Barta bounds for the 5gφ level of BeLi⁶⁺ at R = 2.5

An electron in ℝ³ has H = −½Δ − 4/r_A − 3/r_B in atomic units, with A and B fixed 2.5 apart. With ξ = (r_A+r_B)/2.5 and η = (r_B−r_A)/2.5, 5gφ is ρ³e^(3iφ)f(ξ)g(η), in cylindrical ρ and φ, where f has no node and g has one node. We enclose its energy E without any integral.

Bounds are rounded outwards (lower ones down, upper ones up). Gaps come from the printed bounds.

For E = −(8/25)p², 2r_Ar_B(H−E) acts on fg as the sum of
X = −(ξ²−1)∂² − 8ξ∂ + p²(ξ²−1) − 17.5ξ and Y = −(1−η²)∂² + 8η∂ + p²(1−η²) − 2.5η.
X's lowest eigenvalue α and Y's second β grow with p and cancel at 5gφ, so α + β ≥ 0 at some p proves E ≥ −(8/25)p². Barta's inequality, applied between the nodes, keeps them within the ranges of Xf/f and Yg/g for trial functions with the right numbers of nodes. These ratios have poles unless Xf and Yg vanish at the nodes.

From below, take p = 1.725, t = (ξ−1)/(ξ+1) in [0,1), and f = (ξ+1)^(1.08) e^(−1.725ξ)h(t). Then Xf/f has the term (3.45×5.08 − 17.5)ξ ≥ 0.026, and the rest is −8.046 − 4.4064t − [t(1−t)²h″ + (4 − 6.74t − 4.16t²)h′]/h. Put h = exp(∫v dt) with v = 0.41. That makes the rest
−9.686 − 1.8111t + 2.0418t² − 0.1681t³,
whose turning and end values are −9.6860 at t = 0, −10.1036 at 0.47 and −9.6234 at 1. Adding the ξ term's 0.026, α ≥ −10.078.
Put g = (η−0.07)exp(∫v dη) with v = ℓ + (η−0.07)(0.27 − 0.01η), where ℓ ≈ 0.2814 has the least degree that makes Yg vanish at 0.07. Then Yg/g = 2.9756 − 2.5η − 2.9756η² − (1−η²)(0.3396 + 0.1221η + 0.0680η² − 0.0054η³ + 0.0001η⁴) + 8η(0.2625 + 0.2707η − 0.01η²) − (−7.4994 − 0.5828η − 0.54η² + 0.02η³), the last bracket coming from differentiating the factor (η−0.07). That is
10.1354 + 0.0605η + 0.0015η² + 0.0275η³ + 0.0679η⁴ − 0.0054η⁵ + 0.0001η⁶,
whose turning and end values are 10.1224 at η = −1, 10.1016 at −0.70 and 10.2876 at 1. So β ≥ 10.101, α + β ≥ 0.023, and E ≥ −(8/25)(1.725)² ≥ −0.9522. Here and below, coefficients are shown rounded, but each step and value uses the exact ones.

From above, take p = 1.69, and f = (ξ+1)^(1.17) e^(−1.69ξ)h(t). Then Xf/f has the term (3.38×5.17 − 17.5)ξ ≤ −0.0254, and the rest is −8.635 − 4.879t − [t(1−t)²h″ + (4 − 6.42t − 4.34t²)h′]/h. Put h = exp(∫v dt) with v = 0.46. That makes the rest
−10.475 − 2.137t + 2.420t² − 0.212t³,
whose turning and end values are −10.475 at t = 0, −10.967 at 0.47 and −10.404 at 1. Adding the ξ term's −0.0254, α ≤ −10.42.
Put g = (η−0.07)exp(∫v dη) with v = ℓ + (η−0.07)(0.25 − 0.01η), where ℓ ≈ 0.281 has the least degree that makes Yg vanish at 0.07. Then Yg/g = 2.856 − 2.5η − 2.856η² − (1−η²)(0.320 + 0.112η + 0.058η² − 0.005η³ + 0.0001η⁴) + 8η(0.264 + 0.251η − 0.01η²) − (−7.539 − 0.583η − 0.5η² + 0.02η³)
= 10.075 + 0.081η − 0.088η² + 0.017η³ + 0.057η⁴ − 0.005η⁵ + 0.0001η⁶,
which runs from 9.951 at η = −1 to 10.139 at 1. So β ≤ 10.14, α + β ≤ −0.28, and E ≤ −(8/25)(1.69)² ≤ −0.913.

At p = 1.725, α's floor −10.078 becomes −12.43 without the coefficient 0.41. At p = 1.725, β's floor 10.101 becomes 8.34 with the node 0.07 at 0.02, 8.25 with the node 0.07 at 0.12, 7.81 without the coefficient 0.27 and 10.03 without the coefficient −0.01. Without (ξ+1)^(1.08), Xf/f would fall like −3.7ξ and give no bound.

Tuning p, the nodes and the polynomials in the two exponents, of the listed degrees in t and η, gives these bounds on E. It starts from a fit to the finite-difference results below. The slack is how far the floors lie under α and β at the true p.
degrees | lower | upper | gap/(−E) | slack under α, β | time
0, 1 | −1.11 | −0.82 | 31% | 2, 2 | 50 ms
0, 2 | −1.03 | −0.84 | 20% | 2, 0.02 | 0.1 s
1, 3 | −0.949 | −0.930 | 2.0% | 0.02, 0.002 | 0.1 s
1, 4 | −0.949 | −0.931 | 1.9% | 0.02, 0.0003 | 0.1 s
2, 5 | −0.94741 | −0.94709 | 0.034% | 0.004, 4×10⁻⁵ | 0.2 s
3, 7 | −0.947265 | −0.947231 | 0.0036% | 8×10⁻⁵, <10⁻⁶ | 0.2 s
4, 9 | −0.9472623 | −0.9472610 | 0.00014% | 2×10⁻⁵, <10⁻⁶ | 0.3 s

Finite differences, uncertified, give E ≈ −0.947262 and α = −β ≈ −10.13, with g vanishing at η ≈ 0.068.